Handy–Bessis bounds for the potential −2/r + 2r (two dimensions, ℓ = 3)

A particle in two dimensions has H = p² + V(r), with V = −2/r + 2r and ħ = 2m = 1. Its angular momentum is ℓ = 3. Bound the lowest level of this sector, E₀.

Bounds, including derived ones, are rounded outwards (lower ones down, upper ones up). Widths and widening factors come from the printed numbers.

The reduced radial function u obeys −u″ + Uu = Eu, with U = 8.75r⁻² − 2r⁻¹ + 2r, and vanishes at the origin like r^(7/2). The lowest state has no node, so μₜ = ∫rᵗ Gu dr, with G = r^(7/2), are the moments of a positive measure. For a test function Gh, (H − E)Gh = GR with
  R = −h″ − 7r⁻¹h′ + (2r − 2r⁻¹ − E)h.
At E = E₀, ∫GRu dr = 0. Taking h = rᵗ gives
  2μₜ₊₁ − Eμₜ − 2μₜ₋₁ − t(t + 6)μₜ₋₂ = 0
With μ₀ = 1, in terms of E and μ₁,
  μ₋₁ = −0.5E + μ₁
  μ₂ = 1 − 1.75E + 3.5μ₁ + 0.5Eμ₁
  μ₃ = 8 + 0.5E − 0.875E² + μ₁ + 1.75Eμ₁ + 0.25E²μ₁
  μ₄ = (16 + 36E + 4E² − 7E³ + 272μ₁ + 16Eμ₁ + 14E²μ₁ + 2E³μ₁)/16
  μ₅ = (896 − 1088E + 8E² + 4E³ − 7E⁴ + 2272μ₁ + 648Eμ₁ + 24E²μ₁ + 14E³μ₁ + 2E⁴μ₁)/32

Their Hankel matrix must be positive, also when weighted by r⁻¹. For instance,
  μ₂ − μ₁² = 1 − 1.75E + 3.5μ₁ + 0.5Eμ₁ − μ₁² ≥ 0
  μ₁μ₃ − μ₂² = (−16 + 56E − 49E² + 16μ₁ + 188Eμ₁ + 14E²μ₁ − 180μ₁² − 28Eμ₁²)/16 ≥ 0
Where that fails, some h has R > 0, which the integral above forbids at E₀. At E = 6,
  h = r⁵ + 200r⁴ − 4000r³ + 29000r² − 93000r + 112800
  h′ = 5r⁴ + 800r³ − 12000r² + 58000r − 93000
  h″ = 20r³ + 2400r² − 24000r + 58000
  R = 2r⁶ + 394r⁵ − 9202r⁴ + 81545r³ − 360000r² + 833600r − 954800 + 425400r⁻¹
R is positive for r > 0, with minimum 300 at r ≈ 3.59. As h > 0 too, the local energy E + R/h exceeds E, and E₀ > 6 (Barta).
At E = 7.2,
  h = r⁷ + 100r⁶ − 2800r⁵ + 28000r⁴ − 131000r³ + 263000r² − 36000r − 406500
  h′ = 7r⁶ + 600r⁵ − 14000r⁴ + 112000r³ − 393000r² + 526000r − 36000
  h″ = 42r⁵ + 3000r⁴ − 56000r³ + 336000r² − 786000r + 526000
  R = 2r⁸ + 192.8r⁷ − 6322r⁶ + 75869r⁵ − 465200r⁴ + 1567200r³ − 2823600r² + 2457200r − 1209200 + 1065000r⁻¹
R is positive for r > 0, with minimum 380 at r ≈ 3.03. Here h changes sign at r ≈ 3.96. Kept only where h < 0, so that hR < 0, the test function is a trial state of energy below E, so E₀ < 7.2.
The table has the best bounds found as more moments are used, each with an exactly checked h. Diagonalization guides the search for E. The interval's width is relative to the first excitation energy in this sector, E₁ − E₀ ≈ 2.23.

moments up to | matrix size | E₀ | width | seconds
r² | 2 | none | — | 0.02
r⁴ | 3 | [4.5, 15.9] | 5.1 | 0.06
r⁶ | 4 | [6.16, 10.1] | 1.8 | 0.05
r⁸ | 5 | [6.40, 7.1] | 0.31 | 0.04
r¹⁰ | 6 | [6.462, 6.517] | 0.025 | 0.05
r¹² | 7 | [6.468, 6.4898] | 0.0098 | 0.06
r¹⁴ | 8 | [6.4843, 6.4865] | 9.9×10⁻⁴ | 0.07
r¹⁶ | 9 | [6.48550, 6.4863] | 3.6×10⁻⁴ | 0.08
r²⁰ | 11 | [6.485637, 6.4856609] | 1.1×10⁻⁵ | 0.1
r²⁴ | 13 | [6.48565570, 6.48565635] | 2.9×10⁻⁷ | 0.2
r²⁸ | 15 | [6.48565584, 6.48565586] | 9.0×10⁻⁹ | 0.3

With moments up to r¹⁰: leaving out the matrix weighted by r⁻¹ widens the interval to [6.462, 6.62], by a factor of 2.9. Any positive factor may multiply both the measure and the test function, which changes the recursion. With moments up to r¹⁰, and factors scaled to the diagonalized state's size:

factor | E₀ | width
exp(−0.7r) | [6.4822, 6.4895] | 0.0033
exp(−2r) | [6.48547, 6.4863] | 3.7×10⁻⁴
exp(−4r) | [6.4836, 6.4865] | 0.0013

With the factor exp(−2r),
  R = −h″ + (4 − 7r⁻¹)h′ + (2r − 4 + 12r⁻¹ − E)h
  2μₜ₊₁ − [4 + E]μₜ + 4(t + 3)μₜ₋₁ − t(t + 6)μₜ₋₂ = 0
At E = 6.47,
  h = r⁵ − 8r⁴ + 7r³ + 45r² + 17r + 41
  h′ = 5r⁴ − 32r³ + 21r² + 90r + 17
  h″ = 20r³ − 96r² + 42r + 90
  R = 2r⁶ − 26.47r⁵ + 129.76r⁴ − 262.29r³ + 50.85r² + 615.01r − 877.27 + 373r⁻¹
R is positive for r > 0, with minimum 0.70 at r ≈ 1.23. Also h > 0, so E₀ > 6.47.
At E = 6.488,
  h = r⁷ − 11r⁶ + 10r⁵ + 235r⁴ − 603r³ − 160r² − 1580r − 605
  h′ = 7r⁶ − 66r⁵ + 50r⁴ + 940r³ − 1809r² − 320r − 1580
  h″ = 42r⁵ − 330r⁴ + 200r³ + 2820r² − 3618r − 320
  R = 2r⁸ − 32.488r⁷ + 175.368r⁶ − 121.88r⁵ − 2558.68r⁴ + 12034.264r³ − 25353.92r² + 28442.04r − 16374.76 + 3800r⁻¹
R is positive for r > 0, with minimum 1.5 at r ≈ 2.94. Here h changes sign at r ≈ 5.70, so E₀ < 6.488.

moments up to | E₀ with this factor | width | seconds
r² | ≥ 6.14 | — | 0.02
r⁴ | [6.14, 6.56] | 0.19 | 0.04
r⁶ | [6.475, 6.56] | 0.038 | 0.04
r⁸ | [6.478, 6.4872] | 0.0041 | 0.05
r¹⁰ | [6.48547, 6.4863] | 3.7×10⁻⁴ | 0.06
r¹² | [6.485618, 6.485679] | 2.7×10⁻⁵ | 0.07
r¹⁴ | [6.485650, 6.4856575] | 3.4×10⁻⁶ | 0.08
r¹⁶ | [6.48565577, 6.4856567] | 4.2×10⁻⁷ | 0.1
r²⁰ | [6.48565585, 6.48565586] | 4.5×10⁻⁹ | 0.2

Perturbation theory about the Coulomb potential −14/r, whose lowest state is r^(7/2) exp(−2r), multiplies that state by 1 + h₁ + h₂ + …, with
  h₁ = (48r − 7r²)/28
  h₂ = (24939r² − 7672r³ + 588r⁴)/18816
Its partial sums, of the terms as rounded, compare with the best bounds on E₀ as follows.

order | energy term | sum | (sum − nearer bound)/(E₁ − E₀)
0 and 1 | 48/7 ≈ 6.8571 | 6.8571 | 0.17
2 | −249/392 ≈ −0.6352 | 6.2219 | −0.12
3 | 2619/6272 ≈ 0.4176 | 6.6395 | 0.069
4 | ≈ −0.2081 | 6.4314 | −0.024
5 | ≈ 0.0429 | 6.4743 | −0.0051
6 | ≈ 0.0451 | 6.5194 | 0.015

Let E* be the lowest level for ℓ = 4. With test functions r^(9/2) exp(−2r) h,
  R = −h″ + (4 − 9r⁻¹)h′ + (2r − 4 + 16r⁻¹ − E)h
  2μₜ₊₁ − [4 + E]μₜ + 4(t + 4)μₜ₋₁ − t(t + 8)μₜ₋₂ = 0
  μ₋₁ = (4 + E − 2μ₁)/16
  μ₂ = (−284 + 9E + 46μ₁ + 16Eμ₁)/32
  μ₃ = (−496 − 248E + 9E² − 584μ₁ + 110Eμ₁ + 16E²μ₁)/64
At E = 7.84,
  h = r⁵ − 8r⁴ + 93r² − 45r + 79
  h′ = 5r⁴ − 32r³ + 186r − 45
  h″ = 20r³ − 96r² + 186
  R = 2r⁶ − 27.84r⁵ + 130.72r⁴ − 135r³ − 807.12r² + 2922.8r − 3695.36 + 1669r⁻¹
R is positive for r > 0, with minimum 0.33 at r ≈ 2.73. Also h > 0, so E* > 7.84.
At E = 8,
  h = r³ − 3r² − 13r + 10
  h′ = 3r² − 6r − 13
  h″ = 6r − 6
  R = 2r⁴ − 18r³ + 38r² + 71r − 320 + 277r⁻¹
R is positive for r > 0, with minimum 0.44 at r ≈ 1.94. Here h changes sign at r ≈ 0.686 and 5.15, so E* < 8.
Moments up to r²⁰ put E* in [7.85920882, 7.85920884], and E* − E₀ in [1.37355296, 1.37355299].